Blume–Capel model on the Shastry–Sutherland lattice, with J₁, J₂, h and D

The infinite Shastry–Sutherland lattice has sites (1,−2), (−2,−1), (2,1), (−1,2), repeated with periods (6,0) and (0,6), with metric R² = x² + y². Each site has a spin S = 0 or ±1, and H = Σ J SᵢSⱼ + Σ D Sᵢ² − Σ h Sᵢ, counting each pair once, with couplings labelled by symmetry class.

class | R² | example | pairs per site
1 | 8 | (4,−1) to (2,1) | 1/2
2 | 10 | (2,1) to (−1,2) | 2

Bound the ground-state energy per site, E₀, for (J₁, J₂, h, D) = (3, 1, 3, 1), (6, 1, 10, 1), (4, 3, 5, 4), (10, 4, 1, 6), (8, 3, 2, 1), (8, −2, 1, −1) and (20, 16, 22, 15).

With spatial averages M = ⟨S⟩, Q = ⟨S²⟩ and C = ⟨SᵢSⱼ⟩, the energy per site is E = (1/2)J₁C₁ + 2J₂C₂ − hM + DQ. An inequality that holds in every state of a small cluster can be averaged over all the cluster's symmetry images. That makes it a linear constraint on these moments in any configuration, periodic or not. Below, a, b, c, … are the values on a cluster's sites, in order, and brackets give the classes of their pairs. Each step adds a constraint that the last optimum violates, and minimizes E again. The steps were picked from a wider search, with the final certificate known.

For (3, 1, 3, 1), E = −3M + Q + (3/2)C₁ + 2C₂. Term by term, E ≥ −13/2 at the moments (M, Q, C₁, C₂) = (1, 0, −1, −1).
On the site a (2,1), the integer N = a has ⟨N⟩ = M and ⟨N²⟩ = Q, so N(N−1) ≥ 0 gives L₁ = −M + Q ≥ 0. It was −1 at the last optimum; now linear programming gives E ≥ −11/2 at (1, 1, −1, −1).
On (2,1), (−1,2) [in class 2], (a+b)(a+b−1) ≥ 0 gives L₂ = −M + Q + C₂ ≥ 0. It was −1; now E ≥ −7/2 at (1, 1, −1, 0).
On (4,−1), (2,1) [in class 1], (a+b)(a+b−1) ≥ 0 gives L₃ = −M + Q + C₁ ≥ 0. It was −1; now E ≥ −5/2 at (0, 1, −1, −1).
On the triangle a (2,1), b (−1,2), c (1,4) [bc in class 1; ab, ac in 2], (a+b+c)(a+b+c−1) ≥ 0 gives L₄ = −3M + 3Q + 2C₁ + 4C₂ ≥ 0. It was −3; now E ≥ −2 at (1, 1, 0, 0).
On the sites of L₃, −a − b + ab ≥ −1 in all 3² states, so L₅ = 1 − 2M + C₁ ≥ 0. It was −1; now E ≥ −13/10 at (3/5, 1, 1/5, −2/5).
On the sites of L₂, −a − b + ab ≥ −1 in all 3² states, so L₆ = 1 − 2M + C₂ ≥ 0. It was −3/5; now E ≥ −7/6 at (1/3, 1, −1/3, −1/3).
The certificate is E + 7/6 = (4/9)L₄ + (11/18)L₅ + (2/9)L₆ + (1/3)(1 − Q), in which no term is negative. From above, a search of periodic cells suggests S = −1 where y ≡ 1, 5 mod 9; otherwise S = +1 (12-site cell). Per cell SᵢSⱼ sums to −2 over 6 and −8 over 24 pairs, which matches the optimum, so E₀ = −7/6.
Relative to the ordering energy (a uniformly random configuration’s energy minus this one’s), 2/3 + 7/6 = 11/6, the gap went 291%, 236%, 127%, 73%, 45%, 7.3%, 0, and dropping one constraint reopens it to 73% (L₄), 14% (L₅) or 7.3% (L₆). For general couplings the multipliers are (J₁ + 4J₂ − h)/9 on L₄, (5J₁ − 16J₂ + 4h)/18 on L₅, (2J₂ + 4h − 4J₁)/9 on L₆ and (J₁ + 4J₂ − h − 3D)/3 on (1 − Q). Varying h alone, the proof holds for 5/2 ≤ h ≤ 4.

For (6, 1, 10, 1), E = −10M + Q + 3C₁ + 2C₂. With L₁ to L₆, E ≥ −9/2 at (1/2, 1/2, 0, 0).
On the sites of L₄, (a+b+c−1)(a+b+c−2) ≥ 0 gives L₇ = 2 − 9M + 3Q + 2C₁ + 4C₂ ≥ 0. It was −1; now E ≥ −13/3 at (2/3, 2/3, 1/3, 1/3).
The certificate is E + 13/3 = (1/2)L₁ + (8/3)L₅ + (4/3)L₆ + (1/6)L₇. Take S = 0 where y ≡ 1, 5 mod 9; otherwise S = +1 (12-site cell). Per cell SᵢSⱼ sums to 2 over 6 and 8 over 24 pairs, which matches the optimum, so E₀ = −13/3.
Relative to the ordering energy, 2/3 + 13/3 = 5, the gap went 3.3%, 0, and dropping one constraint reopens it to 6.7% (L₁), 53% (L₅), 13% (L₆) or 3.3% (L₇). As Q = 2/3 + (1/2)L₁ − (1/3)L₅ − (2/3)L₆ + (1/6)L₇, any configuration within ε of E₀ has 2/3 − (1/2)ε ≤ Q ≤ 2/3 + ε.

For (4, 3, 5, 4), E = −5M + 4Q + 2C₁ + 6C₂. With L₁ to L₇, E ≥ −1 at (0, 1, 1/2, −1).
On the sites of L₄, (3a+2b+2c−1)(3a+2b+2c−2) ≥ 0 gives L₈ = 2 − 21M + 17Q + 8C₁ + 24C₂ ≥ 0. It was −1; now E ≥ −7/9 at (−1/9, 1, 1/3, −1).
On the sites of L₄, (2a+b+c)(2a+b+c−1) ≥ 0 gives L₉ = −2M + 3Q + C₁ + 4C₂ ≥ 0. It was −4/9; now E ≥ −5/7 at (1/7, 1, 1/7, −5/7).
On the sites of L₄, −2a − b − c + 2a² + 2ab + 2ac + bc ≥ −1 in all 3³ states, so L₁₀ = 1 − 4M + 2Q + C₁ + 4C₂ ≥ 0. It was −2/7; now E ≥ −3/5 at (1/5, 3/5, 1/5, −2/5).
The certificate is E + 3/5 = (2/5)L₂ + (3/5)L₄ + (1/5)L₉ + (3/5)L₁₀. Take S = −1 where y ≡ 1, 5 mod 15; S = +1 for 2, 4, 8, 13; otherwise S = 0 (20-site cell). Per cell SᵢSⱼ sums to 2 over 10 and −16 over 40 pairs, which matches the optimum, so E₀ = −3/5.
Relative to the ordering energy, 8/3 + 3/5 = 49/15, the gap went 12%, 5.4%, 3.5%, 0, and dropping one constraint reopens it to 5.4% (L₄), 4.6% (L₉) or 3.5% (L₁₀). Dropping just L₂ costs nothing. For general couplings the multipliers are (4h + 8D − 2J₁ − 14J₂)/5 on L₂, (2J₁ − 6J₂ + h + 2D)/5 on L₄, (8J₂ − J₁ − 3h − D)/5 on L₉ and (8J₂ + 2h − J₁ − 6D)/10 on L₁₀. Varying h alone, the proof holds for 9/2 ≤ h ≤ 16/3.

For (10, 4, 1, 6), E = −M + 6Q + 5C₁ + 8C₂. With L₁ to L₁₀, E ≥ −6 at (−1, 0, −1, −1/4).
On the sites of L₂, (a+b)(a+b+1) ≥ 0 gives L₁₁ = M + Q + C₂ ≥ 0. It was −5/4; now E ≥ −22/7 at (−3/7, 1, −1, −4/7).
On the sites of L₄, (a+b+c)(a+b+c+1) ≥ 0 gives L₁₂ = 3M + 3Q + 2C₁ + 4C₂ ≥ 0. It was −18/7; now E ≥ −1 at (0, 1, −1, −1/4).
On the sites of L₄, b² + c² + ab + ac + 2bc ≥ 0 in all 3³ states, so L₁₃ = Q + C₁ + C₂ ≥ 0. It was −1/4; now E ≥ −1/2 at (0, 1, −1/2, −1/2).
On the sites of L₄, ab + ac + bc ≥ −1 in all 3³ states, so L₁₄ = 1 + C₁ + 2C₂ ≥ 0. It was −1/2; now E ≥ −1/3 at (0, 2/3, −1/3, −1/3).
The certificate is E + 1/3 = (5/6)L₄ + (1/2)L₁₂ + 2L₁₃ + (1/3)L₁₄. Take S = −1 where y ≡ 1, 5 mod 9; S = +1 for 2, 7; otherwise S = 0 (12-site cell). Per cell SᵢSⱼ sums to −2 over 6 and −8 over 24 pairs, which matches the optimum, so E₀ = −1/3.
Relative to the ordering energy, 4 + 1/3 = 13/3, the gap went 131%, 65%, 15%, 3.8%, 0, and dropping one constraint reopens it to 5.5% (L₄), 7.7% (L₁₂), 7.7% (L₁₃) or 3.8% (L₁₄). The simpler choice of S = −1 where x ≡ 2 mod 3; otherwise S = +1 (4-site cell) has moments (0, 1, −1, 0), so the certificate's nonzero terms are L₄ = 1 and L₁₂ = 1, and it lies (5/6)·1 + (1/2)·1 = 4/3 above the lower bound.

For (8, 3, 2, 1), E = −2M + Q + 4C₁ + 6C₂. With L₁ to L₁₄, E ≥ −19/6 at (1/6, 5/6, −2/3, −1/6).
The certificate is E + 19/6 = (1/2)L₃ + (1/6)L₄ + (1/2)L₅ + (8/3)L₁₄. Take S = 0 where y ≡ 1 mod 9; S = −1 for 2, 7; otherwise S = +1 (12-site cell). Per cell SᵢSⱼ sums to −4 over 6 and −4 over 24 pairs, which matches the optimum, so E₀ = −19/6.
Relative to the ordering energy, 2/3 + 19/6 = 23/6, dropping one constraint reopens the gap to 1.9% (L₄), 4.3% (L₅) or 22% (L₁₄). Dropping just L₃ costs nothing. The simpler choice of S = −1 where x ≡ 2 mod 3; otherwise S = +1 (4-site cell) has moments (0, 1, −1, 0), so the certificate's nonzero term is L₄ = 1, and it lies (1/6)·1 = 1/6 above the lower bound.

For (8, −2, 1, −1), E = −M − Q + 4C₁ − 4C₂. With L₁ to L₁₄, E ≥ −9 at (0, 1, −1, 1).
On the sites of L₄, (2b+2c−a)(2b+2c−a−1) ≥ 0 gives L₁₅ = −3M + 9Q + 8C₁ − 8C₂ ≥ 0. It was −7; now E ≥ −6 at (−1, 1, −1, 1/2).
On the sites of L₄, (2b+2c−a)(2b+2c−a+1) ≥ 0 gives L₁₆ = 3M + 9Q + 8C₁ − 8C₂ ≥ 0. It was −6; now E ≥ −11/2 at (0, 1, −1, 1/8).
On the sites of L₄, −ab − ac + bc ≥ −1 in all 3³ states, so L₁₇ = 1 + C₁ − 2C₂ ≥ 0. It was −1/4; now E ≥ −5 at (0, 1, −1, 0).
The certificate is E + 5 = (1/2)L₅ + 2L₁₇ + (1 − Q) + (3/2)(1 + C₁). Take S = −1 where x ≡ 2 mod 3; otherwise S = +1 (4-site cell). Per cell SᵢSⱼ sums to −2 over 2 and 0 over 8 pairs, which matches the optimum, so E₀ = −5.
Relative to the ordering energy, −2/3 + 5 = 13/3, the gap went 92%, 23%, 12%, 0, and dropping one constraint reopens it to 12% (L₁₇). Dropping just L₅ costs nothing. As C₂ = −(1/2)L₁₇ + (1/2)(1 + C₁), any configuration within ε of E₀ has −(1/4)ε ≤ C₂ ≤ (1/3)ε.

For (20, 16, 22, 15), E = −22M + 15Q + 10C₁ + 32C₂. With L₁ to L₁₇, E ≥ −67/9 at (1/9, 7/9, 1/9, −5/9).
On a (1,−2), b (−2,−1), c (4,−1), d (−4,1), e (2,1), f (−1,2), g (1,4), add these lines, whose means follow the arrows:
  −(b + c + d + g) − 2(a + e + f) → −10M
  3(a² + e²) + 2f² + b² + g² → 10Q
  3ce + 2fg + bd → 6C₁
  4(ae + eg) + 3ac + 2(ab + bf + df + ef) → 19C₂
  cg − bg → 0, in a further class 5, with R² = 34
Over 3⁷ states the least sum is −3, so L₁₈ = 3 − 10M + 10Q + 6C₁ + 19C₂ ≥ 0. It was −2/9; now E ≥ −51/7 at (1/7, 17/21, 1/21, −11/21).
On a (−1,−4), b (1,−2), c (−2,−1), d (4,−1), e (−4,1), f (2,1), g (−1,2), k (1,4), add:
  −(a + d + e + k) − 2(b + c + f + g) → −12M
  3(b² + c² + f² + g²) → 12Q
  3(ab + ce + df + gk) → 12C₁
  4(ac + bc + bd + bf + cg + eg + fg + fk) → 32C₂
Over 3⁸ states the least sum is −8, so L₁₉ = 2 − 3M + 3Q + 3C₁ + 8C₂ ≥ 0. It was −1/21; now E ≥ −361/50 at (7/50, 39/50, 2/25, −13/25).
The certificate is E + 361/50 = (11/50)L₄ + (7/2)L₁₀ + (8/25)L₁₈ + (69/50)L₁₉. Take S = 0 where y ≡ 1, 11 mod 18; S = −1 for 4, 8, 13, 17; otherwise S = +1 (12-site cell). Per cell SᵢSⱼ sums to 0 over 6 and −12 over 24 pairs, and the moments are (1/6, 5/6, 0, −1/2), so −361/50 ≤ E₀ ≤ −43/6. The gap, (8/25)·(1/6) = 4/75, comes from L₁₈ = 1/6. The search did not close it.
Relative to the ordering energy, 10 + 43/6 = 103/6, the gap went 1.6%, 0.69%, 0.31%, and dropping one constraint widens it to 0.55% (L₄), 4.4% (L₁₀), 0.49% (L₁₈) or 0.69% (L₁₉). The simpler choice of S = −1 where x ≡ 0 mod 2; otherwise S = +1 (4-site cell) has moments (0, 1, 1, −1), so the certificate's nonzero term is L₄ = 1, and it lies (11/50)·1 = 11/50 above the lower bound.

The searches whose results were kept took 0.7 s.